Band minimum with Raman-type spin–orbit coupling, in a hexagonal lattice with plane group p3m1

A spin-½ particle in the infinite plane has H = p² + 0.5 p₁σy + 0.05 σz + V, where p₁ and p₂ are the components of −i∇ along ∇x and across it (on the side of ∇y), and

V = −0.4 C₁ − 0.1 C₂
C₁ = sin x − sin y − sin(x − y)
C₂ = cos 2x + cos 2y + cos(2x − 2y)

The coordinates are the phases bᵢ·r of the cell's reciprocal basis, so ∇² = ∂x² + ∂x∂y + ∂y², with energies in units of ħ²b₁²/2m. Reciprocal vectors G = (h, j) have integer entries, and |G|² = h² + hj + j². Bound its least energy E₁ over all Bloch vectors. Γ is the point k = 0.

Bounds are rounded outwards (lower ones down, upper ones up), and squared distances are rounded up. Percentages come from the printed numbers.

Term by term V ≥ −(0.4×3 + 0.1×3) = −1.5, and subdividing the cell proves V ≥ v = −0.89. First bound E₀, the least energy of p² + V, whose eigenfunction is positive and so fully symmetric.

function | t = p² | mean square
f₁ = 1 | 0 | 1
f₂ = cos x + cos y + cos(x − y) | 1 | 3/2
f₃ = sin x − sin y − sin(x − y) | 1 | 3/2
f₄ = cos(2x − y) + cos(x − 2y) + cos(x + y) | 3 | 3/2
f₅ = cos 2x + cos 2y + cos(2x − 2y) | 4 | 3/2
f₆ = sin(3x − 2y) − sin(3x − y) + sin(2x − 3y) − sin(2x + y) − sin(x − 3y) + sin(x + 2y) | 7 | 3
f₇ = sin 3x − sin 3y − sin(3x − 3y) | 9 | 3/2

C₁f₁ = f₃
C₂f₁ = f₅
Vf₁ = −0.4 f₃ − 0.1 f₅
C₁f₃ = (3/2) f₁ − f₂ + f₄ − (1/2) f₅
C₂f₃ = −(1/2) f₃ + (1/2) f₆ + (1/2) f₇
Vf₃ = −0.6 f₁ + 0.4 f₂ + 0.05 f₃ − 0.4 f₄ + 0.2 f₅ − 0.05 f₆ − 0.05 f₇

Orthogonal to f₁ and f₃, p² + V ≥ t + v ≥ 1 − 0.89 = 0.11. So E = −0.282 is a lower bound if the Schur complement of p² + V − E on f₁ and f₃ is nonnegative. Each other function lowers that by at most the product of its couplings over t + v − E, which leaves [[a, b], [b, c]], with
a = 0.282 − 0.015/3.392 ≥ 0.2775
c = 1.998 − 0.24/0.392 − 0.24/2.392 − 0.06/3.392 − 0.0075/6.392 − 0.00375/8.392 ≥ 1.2661
|b| = |−0.6 + 0.03/3.392| ≤ 0.5912
As a > 0 and ac ≥ b², E₀ ≥ −0.282. From above, f₁ + u f₃ has energy (−1.2 u + 1.575 u²)/(1 + 1.5 u²), and u = 0.32 gives E₀ ≤ −0.193. More functions give −0.22070 ≤ E₀ ≤ −0.22069.

Without V the least energy is min [p² − √(0.25 p² + 0.0025)] = −0.0725, so E₁ ≥ −0.9625. Multiplying the minimizing spinor plane wave by that eigenfunction gives E₁ ≤ E₀ − 0.0725 ≤ −0.2931. Completing squares, H = (p₁ + 0.25σy)² + p₂² − 0.0625 + 0.05σz + V. A gauge field, even a matrix one, can't bring the kinetic energy below that of the spinor's modulus, so this diamagnetic inequality gives E₁ ≥ E₀ − 0.0625 − 0.05 ≥ −0.3332. Or give a share s of p² to the spin terms and the rest to V, and add the two parts' least energies. These rows include the best of s = 0.1, 0.2, …, 0.9:

s | spin part ≥ | lattice part ≥ | E₁ ≥
0.2 | −0.3145 | −0.2657 | −0.5802
0.4 | −0.1603 | −0.3295 | −0.4898
0.6 | −0.1102 | −0.4219 | −0.5321

V's symmetries that keep the two axes, with the spin turned to match and time reversed for each reflection, leave 1/2 of the zone, a quadrilateral with corners (2/3, −1/3), (1/3, 1/3), (1/3, −2/3) and (−1/3, 2/3). Keep 146 spinor waves, and use H ≥ p² − 0.5 |p| − 0.94 on the rest, with |p| ≥ |G| − max |k|, in a Schur complement at energy 0.4, to get a lower matrix. Cut the domain into cells, and let μ be the lower matrix's least eigenvalue at k, which is at most the lowest band there. For any point c, μ − |k − c|² is concave in k, so its least value at the corners bounds the whole cell. With rounded entries, eight triangles give E₁ ≥ −0.3591:

corners | μ there | c | squared distance to c | least difference
(1/6, 1/6), (−1/6, 1/3), (−1/3, 2/3) | −0.2901, −0.2602, −0.2526 | (−0.05, 0.38) | 0.0463, 0.0213, 0.0813 | −0.3364
(1/6, 1/6), (0, 0), (−1/6, 1/3) | −0.2901, −0.2953, −0.2602 | (0.06, 0.1) | 0.0230, 0.0196, 0.0530 | −0.3149
(1/6, 1/6), (1/3, 1/3), (−1/3, 2/3) | −0.2901, −0.2526, −0.2526 | (0, 0.42) | 0.0498, 0.0898, 0.0898 | −0.3424
(1/3, −1/6), (0, 0), (1/6, 1/6) | −0.2901, −0.2953, −0.2901 | (0.16, 0) | 0.0290, 0.0256, 0.0290 | −0.3209
(1/2, −1/2), (1/3, −2/3), (0, 0) | −0.2438, −0.2526, −0.2953 | (0.15, −0.29) | 0.0931, 0.1065, 0.0631 | −0.3591
(2/3, −1/3), (1/3, −1/6), (1/6, 1/6) | −0.2526, −0.2901, −0.2901 | (0.38, −0.05) | 0.0813, 0.0213, 0.0463 | −0.3364
(2/3, −1/3), (1/3, 1/3), (1/6, 1/6) | −0.2526, −0.2526, −0.2901 | (0.42, 0) | 0.0898, 0.0898, 0.0498 | −0.3424
(2/3, −1/3), (1/2, −1/2), (0, 0) | −0.2526, −0.2438, −0.2953 | (0.29, −0.15) | 0.1065, 0.0931, 0.0631 | −0.3591

Ritz's value at about (0.215, 0), found by the bisection below, gives E₁ ≤ −0.301991. The slack is the distance to the best upper bound, as a share of E₀ − E₁ ≈ 0.0813. Now bisect the worst cell repeatedly, each half keeping its parent's bound if that is better. Here the corner values and distances aren't rounded.

method | E₁ ≥ | slack | time
diamagnetic | −0.3332 | 38% | –
sharing, s = 0.4 | −0.4898 | 231% | –
two triangles | −0.5860 | 349% | 45 ms
eight triangles | −0.3587 | 70% | 0.3 s
30 triangles | −0.3056 | 4.4% | 0.9 s
120 triangles | −0.301993 | 0.0025% | 3.8 s

So −0.301993 ≤ E₁ ≤ −0.301991. At Γ the band is at least −0.2953, so the minimum isn't there. The spin terms gain between 1.12 and 1.13 times what they do without V. At other couplings:

spin–orbit terms times | E₀ − E₁ | without V | a near-best k
0.5 | [0.0555, 0.0556] | 0.0500 | (0, 0)
1 | [0.0812, 0.0814] | 0.0725 | (0.21, 0)
1.5 | [0.1580, 0.1582] | 0.1451 | (0.50, 0)